Lehmann's bounds on four ¹Σ⁺ levels of LiHe₂H⁶⁺ (line with spacings R, 2R/3 and R, R = 1.25 bohr)

Two electrons move in the continuum around fixed nuclei: Li, He(1), H and He(2) lie on a line in that order, with spacings R, 2R/3 and R, where R = 1.25. In atomic units Ĥ = h₁ + h₂ + 1/r₁₂, with h = −∇²/2 − 3/r_Li − 2/r_He(1) − 1/r_H − 2/r_He(2). Energies omit the nuclear repulsion, 2/0.8333 + 2/1.25 + 6/1.25 + 3/2.0833 + 4/2.0833 + 6/3.3333 ≈ 13.960. The point group is C∞v, of whose rotations about the z axis only multiples of 45° are used to sort the states. In the sector ¹Σ⁺ (totally symmetric), the levels are E₀ ≤ E₁ ≤ …, with each multiplet counted once. Enclose the lowest few together.

Energy bounds are rounded outwards (lower ones and ρ down, upper ones up), and certified gaps are rounded up. Heights above E₀ and their percentages come from the printed bounds.

The states of h below −1.95 are counted by the eigenvalues above 1 of its Birman–Schwinger kernel. Expanding that in 1540 Sturmians, with a bound on the rest, shows that eigenvalue number 18 is at most 0.968, so there are only 17: 7×σ + 4×π + δ. Gaussian orbitals |i⟩ approximate those, and 5×σ + 3×π + δ more allow for correlation. Bounds on their residuals prove h ≥ Σ eᵢ|i⟩⟨i| − 1.95(1 − P), where P projects on all 30. These are the main ones used below, with their radius about the centre of charge, their mean inverse distance from each kind of centre (which shows where they sit) and their e:

orbital | √⟨r²⟩ | ⟨1/r_Li⟩ | ⟨1/r_He(1)⟩ | ⟨1/r_H⟩ | ⟨1/r_He(2)⟩ | e
1σ | 1.34 | 2.62 | 1.09 | 0.59 | 0.33 | −7.366
2σ | 0.966 | 1.15 | 1.91 | 1.26 | 0.53 | −6.112
3σ | 1.77 | 0.45 | 0.75 | 0.99 | 1.75 | −4.787
4σ | 1.6 | 0.69 | 0.93 | 1.18 | 1.06 | −3.483
5σ | 2.0 | 0.72 | 0.72 | 0.56 | 0.35 | −3.058

Without repulsion a configuration has its bare energy, the sum of its e. A state with an electron outside P is only known to lie above −7.366 − 1.95 = −9.316, a ceiling on every bound from these orbitals. Bazley's projection restores part of the repulsion: by Cauchy–Schwarz, 1/r₁₂ is at least the operator that is (Q r₁₂ Q)⁻¹ on a set Q of configurations and 0 elsewhere, so that replacement lowers every level.

Alone in Q, a configuration is lifted by 1/⟨r₁₂⟩, which is less than its true ⟨1/r₁₂⟩, while the others stay at their bare energies. The lowest few are:

sector | configuration | bare | ⟨r₁₂⟩ | bare + 1/⟨r₁₂⟩ | ⟨1/r₁₂⟩
¹Σ⁺ | (1σ)² | −7.366 − 7.366 = −14.732 | 0.8756 | −13.59 | 1.61
¹Σ⁺ | 1σ 2σ | −7.366 − 6.112 = −13.478 | 1.201 | −12.65 | 1.26
¹Σ⁺ | (2σ)² | −6.112 − 6.112 = −12.224 | 1.187 | −11.38 | 1.21
¹Σ⁺ | 1σ 3σ | −7.366 − 4.787 = −12.153 | 2.697 | −11.78 | 0.497
¹Σ⁺ | 2σ 3σ | −6.112 − 4.787 = −10.899 | 1.825 | −10.35 | 0.769
¹Σ⁺ | 1σ 4σ | −7.366 − 3.483 = −10.849 | 2.136 | −10.38 | 0.749
¹Σ⁺ | 1σ 5σ | −7.366 − 3.058 = −10.424 | 1.896 | −9.90 | 0.693

That projection supplies a ρ ≤ Eₙ. Take the lowest n Ritz functions ψ of K correlated Gaussians, with upper bounds λ and residuals r = (Ĥ − λ)ψ. If their matrix of (Ĥ − x)(Ĥ − ρ) has k negative eigenvalues, then at least k levels lie between x and ρ, so Eₙ₋ₖ > x. That is Lehmann's bound. Even with half its kinetic energy, h is certified to stay above −14.1. So with T the electrons' kinetic energy and any s > 0, Ĥ + c ≥ (T + s)/2 for c = 28.2 + s/2. Dividing the product by Ĥ + c gives a weighted bound, in which (ρ + c)μ takes the place of ‖r‖² when x is near λ, for a certified μ ≥ 2⟨r|(T + s)⁻¹|r⟩. For comparison, "one by one" estimates the gap from applying that to single functions from the top down, each taking as its ρ the better of the result for the level above and Bazley's bound on it.

¹Σ⁺ has 12·13/2 (σ⊗σ) + 7·8/2 (π⊗π) + 2·3/2 (δ⊗δ) = 109 configurations. With Q made from the lowest orbitals:

orbitals | size of Q | E₀ ≥ | E₁ ≥ | E₂ ≥ | E₃ ≥ | E₄ ≥
1 | 1 | −13.590 | −13.478 | −12.224 | −12.153 | −10.899
2 | 3 | −13.560 | −12.514 | −12.153 | −11.302 | −10.899
3 | 6 | −13.556 | −12.490 | −11.726 | −11.287 | −10.849
5 | 7 | −13.551 | −12.490 | −11.726 | −11.283 | −10.849
7 | 16 | −13.530 | −12.461 | −11.688 | −11.257 | −10.282
12 | 25 | −13.519 | −12.449 | −11.686 | −11.237 | −10.279
17 | 39 | −13.516 | −12.446 | −11.684 | −11.230 | −10.272
22 | 71 | −13.493 | −12.426 | −11.674 | −11.194 | −10.235
30 | 109 | −13.450 | −12.367 | −11.660 | −11.159 | −10.222

Take n = 4, ρ = −10.222, s = 10 and c = 33.2. In brackets is each Ritz value's gap to its weighted lower bound, with both rounded outwards:

K | λ₀ | λ₁ | λ₂ | λ₃ | seconds
8 | −13.103 (8.437) | −11.976 (7.318) | −11.127 (4.773) | −10.717 (4.851) | 0.3
16 | −13.297 (2.800) | −12.167 (2.367) | −11.482 (2.773) | −10.943 (2.943) | 0.6
32 | −13.354 (0.379) | −12.241 (0.755) | −11.573 (1.353) | −11.053 (1.614) | 1.3
64 | −13.375 (0.072) | −12.266 (0.145) | −11.611 (0.269) | −11.083 (0.455) | 3.3
128 | −13.379 (0.011) | −12.271 (0.022) | −11.618 (0.042) | −11.092 (0.067) | 13
256 | −13.37973 (0.00099) | −12.2721 (0.0021) | −11.6194 (0.0045) | −11.0932 (0.0088) | 47

At K = 256, the certified gaps compare with the estimates from the matrix's diagonal alone:

level | ‖r‖²/(ρ − λ) | unweighted gap | μ(ρ + c)/(ρ − λ) | weighted gap | one by one
E₀ | 1.33/3.15773 ≈ 0.42 | 0.44 | 0.000134·22.978/3.15773 ≈ 0.00098 | 0.00099 | 0.0025
E₁ | 1.39/2.0501 ≈ 0.68 | 0.78 | 0.000175·22.978/2.0501 ≈ 0.0020 | 0.0021 | 0.0059
E₂ | 1.53/1.3974 ≈ 1.1 | 1.1 | 0.000267·22.978/1.3974 ≈ 0.0044 | 0.0045 | 0.011
E₃ | 0.939/0.8712 ≈ 1.1 | 0.98 | 0.000327·22.978/0.8712 ≈ 0.0086 | 0.0088 | 0.0086

level | leading configurations (uncertified) | best enclosure | height above E₀
E₀ | (1σ)² 85%, 1σ 2σ 12% | [−13.38072, −13.37973] | —
E₁ | 1σ 2σ 72%, 1σ 3σ 13% | [−12.2742, −12.2721] | [1.10553, 1.10862] (±0.14%)
E₂ | 1σ 3σ 83%, 1σ 2σ 10% | [−11.6239, −11.6194] | [1.75583, 1.76132] (±0.16%)
E₃ | (2σ)² 91% | [−11.1020, −11.0932] | [2.27773, 2.28752] (±0.21%)